Cutting pyracylene into fragments: lower bounds in the Hubbard model

The molecule is C₁₄H₈, with the SMILES C1=Cc2ccc3c4c(ccc1c24)C=C3. Its 14 carbons, numbered in that order, have one π orbital each, and the 17 bonds are 1–2–…–12, 13–14, 1–11, 3–12, 6–14, 7–12 and 8–13. The Hamiltonian is H = −t Σ hᵢⱼ + U Σ nᵢ↑nᵢ↓, where hᵢⱼ = Σσ (c†ᵢσ cⱼσ + h.c.) hops along a bond. Here t = 1 and U = 4, so energies are in units of t.

We bound E₀, the lowest energy of this finite lattice model with 14 π electrons, using interacting pieces of at most six atoms.

Bounds are rounded outwards (lower ones down, upper ones up), unless marked “about”. Gaps and percentages come from the printed numbers.

From above, the best determinant found, which breaks spin symmetry with |n↑ − n↓| up to 0.78, gives −7.215 and a matrix-product state of bond dimension 200 gives E₀ ≤ −9.152, with a hopping energy of −15.6. For a lower bound, put xᵢ = nᵢ − 1 and qᵢ = xᵢ²/2. Since Σxᵢ = 0, the on-site terms equal 4Σqᵢ, and any multiple μΣxᵢ can be subtracted. If H is cut into pieces, E₀ is at least the sum of their lowest eigenvalues, each taken over all electron numbers N and spins S (Anderson's bound).

Start with the stars (an atom and its neighbours). Each term is shared equally among those of the 14 pieces that contain it. Here μ = 0. Like pieces share a row.

piece | how many | N, S | energy ≥
−(1/2)(h₁₂ + h₂₃) + (4/3)(q₁ + q₂) + q₃ | 8 | 3, 1/2 | −0.8247
−(1/2)(h₁,₁₁ + h₁₀,₁₁ + h₁₁,₁₂) + (4/3)(q₁ + q₁₀) + q₁₁ + q₁₂ | 4 | 4, 1 | −1.1152
−(1/2)(h₃,₁₂ + h₇,₁₂ + h₁₁,₁₂) + q₃ + q₇ + q₁₁ + q₁₂ | 2 | 4, 1 | −1.1701

So E₀ ≥ −8×0.8247 − 4×1.1152 − 2×1.1701 = −13.3986. The pieces' ground states disagree: ⟨h₁,₁₁⟩ is 1.02 in {1, 10, 11, 12} but 1.32 in {1, 2, 11} (the symmetry-averaged trial state has 0.63), and ⟨q₇⟩ is 0.089 in {3, 7, 11, 12} but 0.187 in {6, 7, 8, 12} (the trial state has 0.136). Moving a little of a term to the piece where it contributes the higher energy raises the sum.

The next table tunes the shares, then adds a free-electron piece that spans the whole graph (its minimum is −Σ|one-electron levels|), and then lets overlapping pieces trade terms Sᵢ·Sⱼ, xᵢxⱼ and longer hops that cancel in the sum. Each entry has its own tuned μ.

pieces | how many | atoms in each | equal | tuned | free piece | trades | gap/hopping energy | seconds
bonds | 17 | 2 | −22.82 | −22.77 | −16.36 | −16.36 | 46% | 0.6
stars | 14 | 3–4 | −13.40 | −11.63 | −11.63 | −11.56 | 15% | 0.9
connected triples | 26 | 3 | −15.12 | −13.76 | −13.21 | −13.04 | 25% | 1.6
pentagons and hexagons | 4 | 5–6 | −11.65 | −11.51 | −11.44 | −11.30 | 14% | 3.0
connected sets of four | 46 | 4 | −14.91 | −11.44 | −11.44 | −10.79 | 11% | 9.1
bonds with all their neighbours | 17 | 4–6 | −13.12 | −11.11 | −11.11 | −10.21 | 6.8% | 16

For the bonds with all their neighbours, the three steps remove 51%, 0% and 23% of the equal shares' gap. The connected sets of four end above the pentagons and hexagons, although the latter have up to six atoms. Without the free piece, the tuned bonds do worse than simply dropping U, which gives about −19.42.

Here is a whole certificate on the bonds with all their neighbours, with the shares from the column “tuned” rounded. Here μ = 0. Eight pieces are left with no terms. Copies are images under the symmetries of H. A piece's slack is its mean in the symmetry-averaged trial state less its bound.

piece | copies | N, S | energy ≥ | slack
−0.5h₁₂ − 0.7h₂₃ − 0.3(h₃₄ + h₃,₁₂) + 0.6q₁ + 3.2q₂ + 2q₃ + 0.2q₄ | 4 | 5, 1/2 | −1.201 | 0.198
−0.3(h₁,₁₁ + h₁₁,₁₂) − 0.5h₉,₁₀ − 0.7h₁₀,₁₁ + 0.2q₁ + 0.6q₉ + 3.2q₁₀ + 1.9q₁₁ | 4 | 5, 1/2 | −1.216 | 0.224
−0.4(h₃,₁₂ + h₆₇ + h₇₈ + h₁₁,₁₂) − h₇,₁₂ + 0.1(q₃ + q₆ + q₈ + q₁₁) + 4(q₇ + q₁₂) | 1 | 6, 0 | −1.484 | 0.311

So E₀ ≥ −4×1.201 − 4×1.216 − 1.484 = −11.152. The slacks of all copies add up to 1.999, which is this certificate's gap up to rounding, and 45% of that lies in the piece on {1, 9, 10, 11, 12} and its images. The best entry in the table of all the cuts gives −10.21 ≤ E₀ ≤ −9.152.